Bose–Hubbard model on the hyperkagome lattice at fixed chemical potential: moment bootstrap

Each site of the infinite hyperkagome lattice (corner-sharing triangles in three dimensions) holds any number of bosons, n = b†b. A site has 4 neighbours.
H = −Σ_⟨ij⟩ (b_i†b_j + h.c.) + 2 Σ n_i(n_i − 1) − ½ Σ n_i.
Bound e, the lowest energy per site over all particle numbers.

Bounds and proved ranges are rounded outwards (lower ends down, upper ends up). Gaps come from the rounded bounds.

For a first lower bound, dropping (b_i − b_j)†(b_i − b_j) ≥ 0 from every bond leaves 2n(n − 1) − (9/2)n on each site. For n = 0, 1, 2, … this convex function starts 0, −9/2, −5, −3/2, 6, so e ≥ −5.

Trial states give the upper bounds −3.261 from a mean-field product with ⟨n⟩ = 1.37 and |⟨b⟩| = 1.12; −3.302 from a product of clusters of 3 sites.

The bootstrap works with the moments of a large periodic lattice's ground state, which stays a ground state when averaged over the space group, complex conjugation and the global phase. Let 1 be a neighbour of site 0, and average over the choices. Then
e = −½⟨n⟩ + 2⟨b†²b²⟩ − 4⟨b₀†b₁⟩.
Minimizing this under constraints that the ground state obeys gives a lower bound. For any operators O, the matrix ⟨O†O′⟩ is positive (positivity), and ⟨[H, O]⟩ = 0 (stationarity). As no O can lower the energy, the matrix G(O, O′) = ½⟨O†[H, O′] + O′†[H, O]⟩ is positive too (stability). For example,
G(b, b) = ½⟨n⟩ − 4⟨b†²b²⟩ + 4⟨b₀†b₁⟩
G(b†, b†) = −1/2 + (15/2)⟨n⟩ + 4⟨b†²b²⟩ − 4⟨b₀†b₁⟩
G(n, n) = 4⟨b₀†b₁⟩
G(b², b²) = −3⟨b†²b²⟩ − 8⟨b†³b³⟩ + 8⟨b₀†²b₀b₁⟩
G(b†b², b†b²) = −(7/2)⟨b†²b²⟩ − (23/2)⟨b†³b³⟩ − 4⟨b†⁴b⁴⟩ + 8⟨b₀†²b₀b₁⟩ + 4⟨b₀†³b₀²b₁⟩
G(b†², b†²) = 6 + 60⟨n⟩ + 51⟨b†²b²⟩ + 8⟨b†³b³⟩ − 16⟨b₀†b₁⟩ − 8⟨b₀†²b₀b₁⟩
G(b, b†b²) = −(7/2)⟨b†²b²⟩ − 4⟨b†³b³⟩ + 4⟨b₀†²b₀b₁⟩

The first rung is positivity for the operators 1, b₀², b₀³, and b, b† and n on site 0 and its 4 neighbours. Later rungs add stationarity and stability, which grow with the moments in use, and these groups of operators with their adjoints (not counting any that the first rung has):
hops (8 operators): b_i†b_j, n_j on bonds at site 0
far (48 operators): b within three steps
two-step (28 operators): b_i†b_k for two-step paths that contain site 0, other than the hops
cubics (42 operators): b_i, n_i b_i, n_i b_j, b_i†b_j² on the hops' bonds
pairs (17 operators): b_i², b_i b_j there
quartics (25 operators): b_i†²b_i², b_i†²b_i b_j, n_i n_j there
integers: ⟨O†(n₀ − m)(n₀ − m − 1)O′⟩ is positive, for m = 0…3 and O of degree 2 or less
Each dual certificate is checked in interval arithmetic. Its residual is controlled by a priori bounds ⟨b†ᵏbᵏ⟩ ≤ 2.2, 2.4, 3.3, 5.2, … for k = 1, 2, …, which follow from G(bᵏ, bᵏ) ≥ 0.

Each row keeps the earlier constraints. Where there was a choice, the first column shows the gap that each candidate would leave, and the best was taken. Gaps to −3.302 are relative to the size of the best trial state's hopping energy, which is 5.04.
gap if added | added | moments | largest matrix | e ≥ | gap | seconds (other candidates excluded)
– | first rung | 9 | 6 | −5.282 | 39% | 0.03
– | stationarity and stability | 15 | 6 | −5.282 | 39% | 0.03
hops 8.2%, far 39%, two-step 12%, cubics 9.7%, pairs 39%, quartics 31%, integers 34% | hops | 58 | 14 | −3.717 | 8.2% | 0.05
far 8.2%, two-step 6.0%, cubics 5.7%, pairs 6.4%, quartics 5.3%, integers 8.2% | quartics | 154 | 39 | −3.567 | 5.3% | 0.1
far 5.2%, two-step 3.5%, cubics 4.9%, pairs 5.3%, integers 5.2% | two-step | 370 | 67 | −3.480 | 3.5% | 0.4
far 3.4%, cubics 3.2%, pairs 3.5%, integers 3.5% | cubics | 511 | 67 | −3.461 | 3.2% | 1
far 2.5%, pairs 3.1%, integers 3.1% | far | 1022 | 67 | −3.429 | 2.5% | 4
pairs 2.5%, integers 2.5% | pairs | 1022 | 67 | −3.429 | 2.5% | 4
– | integers | 1035 | 67 | −3.429 | 2.5% | 4
The last rung has 125 stationarity equations. Its gap is 5.7%* without quartics, 4.6% without stability, 3.3% without cubics, 3.2% without two-step, 3.1% without far, 3.0% without hops, 2.6% without stationarity and still 2.5% without integers or without pairs. An asterisk means that the solver stalled short of the optimum, and the entry is the best that was certified with those constraints or some of them.

Some optimal moments of the first and last rungs follow. They are uncertified, and quantities at an optimum use their unrounded values. Extremizing a moment on the last rung, with the energy held below the best trial state's, proves a range for it. A dash marks a first-rung moment that isn't in e, or a range that wasn't calculated.
moment | first rung | last rung | proved range
⟨n⟩ | 1.63 | 1.39 | 1.29 to 1.47
⟨b†²b²⟩ | 1.02 | 1.20 | 1.00 to 1.35
⟨b₀†b₁⟩ | 1.63 | 1.28 | 1.16 to 1.34
⟨n₀n₁⟩ | – | 1.838 | –
⟨b†³b³⟩ | – | 0.607 | –
At the last optimum, G(b, b†b²)² ≤ G(b, b) G(b†b², b†b²) reads 1.05² ≤ 1.03 × 2.87. The density is strictly between 1 and 2, which excludes a Mott insulator of integer filling. Maximizing e under the same constraints, with no trial state, gives e ≤ −0.797. In all, −3.429 ≤ e ≤ −3.302. Fitted to the last rung's moments, the operator A ≈ b₀ + 0.43n₀b₀ − 0.35 Σ_j b_j + 0.024n₀ Σ_j b_j − 0.048 Σ_j n_j b_j has ⟨A†A⟩ = 0.0011 before rounding, against 1.4 for its first term alone, so its square is a nearly tight constraint.

With stationarity, stability, hops, quartics and two-step added, at other chemical potentials:
coefficient of Σ n | e ≥ | trial state's e | ⟨n⟩
3/2 | −1.22 | −1.08 | 0.58 to 0.97
1/2 | −2.22 | −2.05 | 0.84 to 1.25
−3/2 | −5.02 | −4.81 | 1.39 to 1.79
−5/2 | −6.82 | −6.59 | 1.66 to 2.05